A sum of squares for an Ising–XXZ model on a triangle with a tail

Each site has a spin ½ with Pauli matrices X, Y, Z, and a string is a product of these. Enclose the lowest eigenvalue E₀ of
  (a) H = −Z₁Z₂ − 2Z₁Z₃ − 2Z₂Z₃ − 2Z₃Z₄ + 2X₃X₄ + 2Y₃Y₄ + 2X₁X₂ + 2Y₁Y₂
  (b) H = 3Z₁Z₂ + 2Z₁Z₃ + 2Z₂Z₃ + 3Z₃Z₄ + 4X₃X₄ + 4Y₃Y₄ + 3X₁X₂ + 3Y₁Y₂

(a) Giving each term its own lowest eigenvalue, E₀ ≥ −15. The aim is to write the energy as a constant plus squares A†A, whose means cannot be negative. H is unchanged by the site permutation (1 2). Average the ground state over the group that this generates, and write ≃ between operators that then have equal means. Then H ≃ −Z₁Z₂ − 4Z₁Z₃ − 2Z₃Z₄ + 2X₃X₄ + 2Y₃Y₄ + 2X₁X₂ + 2Y₁Y₂. In A†A, two strings with real coefficients leave a cross term only if they commute, and a relative factor i reverses that. Take
  A₁ = 1 + Z₁Z₂ − 2Z₁Z₃ − iZ₁Y₃X₄ + iZ₁X₃Y₄
    A₁†A₁ = 8 + 2Z₁Z₂ − 4Z₁Z₃ − 4Z₂Z₃ + 4X₃X₄ + 4Y₃Y₄ − 2Z₃Z₄ ≃ 8 + 2Z₁Z₂ − 8Z₁Z₃ + 4X₃X₄ + 4Y₃Y₄ − 2Z₃Z₄
  A₂ = Y₁ + Y₂ − iZ₁X₂ − iX₁Z₂
    A₂†A₂ = 4 + 4Y₁Y₂ + 4X₁X₂ − 4Z₁Z₂
Let W = A₁†A₁ + A₂†A₂, and compare it with the energy term by term:
operator | coefficient in W | in 2H
Z₁Z₂ | 2 − 4 = −2 | −2
Z₁Z₃ | −8 | −8
Z₃Z₄ | −2 | −4
X₃X₄ | 4 | 4
Y₃Y₄ | 4 | 4
X₁X₂ | 4 | 4
Y₁Y₂ | 4 | 4
1 | 8 + 4 = 12 | 0
So 2H ≃ W − 12 − 2Z₃Z₄. As ⟨W⟩ ≥ 0 and no string's mean exceeds 1 in size, E₀ ≥ (−12 − 2)/2 = −7.

For an upper bound, take the uniform mixture with Z₁Z₃ = Z₂Z₃ = Z₃Z₄ = 1. Only products of the fixed strings have nonzero means, so ⟨Z₁Z₂⟩ = 1, ⟨X₃X₄⟩ = ⟨Y₃Y₄⟩ = ⟨X₁X₂⟩ = ⟨Y₁Y₂⟩ = 0. This gives ⟨H⟩ = −1 − 2 − 2 − 2 = −7. The bounds meet, so E₀ = −7.

(b) Term by term, E₀ ≥ −24. Average as before. Then H ≃ 3Z₁Z₂ + 4Z₁Z₃ + 3Z₃Z₄ + 4X₃X₄ + 4Y₃Y₄ + 3X₁X₂ + 3Y₁Y₂. Take
  A₁ = 1 + Z₁Z₂ + 2Z₂Z₃ + 2iZ₂Y₃X₄
    A₁†A₁ = 10 + 2Z₁Z₂ + 4Z₂Z₃ + 4Z₁Z₃ + 8X₃X₄ ≃ 10 + 2Z₁Z₂ + 8Z₁Z₃ + 8X₃X₄
Let W = A₁†A₁:
operator | in W | in 2H
Z₁Z₂ | 2 | 6
Z₁Z₃ | 8 | 8
Z₃Z₄ | 0 | 6
X₃X₄ | 8 | 8
Y₃Y₄ | 0 | 8
X₁X₂ | 0 | 6
Y₁Y₂ | 0 | 6
1 | 10 | 0
So 2H ≃ W − 10 + 4Z₁Z₂ + 6Z₃Z₄ + 8Y₃Y₄ + 6X₁X₂ + 6Y₁Y₂. Thus E₀ ≥ (−10 − 4 − 6 − 8 − 6 − 6)/2 = −20.

For an upper bound, take the state with X₁X₂ = Z₁Z₂ = X₃X₄ = Y₃Y₄ = −1. Then ⟨Z₁Z₃⟩ = ⟨Z₂Z₃⟩ = 0, ⟨Z₃Z₄⟩ = ⟨Y₁Y₂⟩ = −1. This gives ⟨H⟩ = 3·(−1) + 3·(−1) + 4·(−1) + 4·(−1) + 3·(−1) + 3·(−1) = −20. The bounds meet, so E₀ = −20.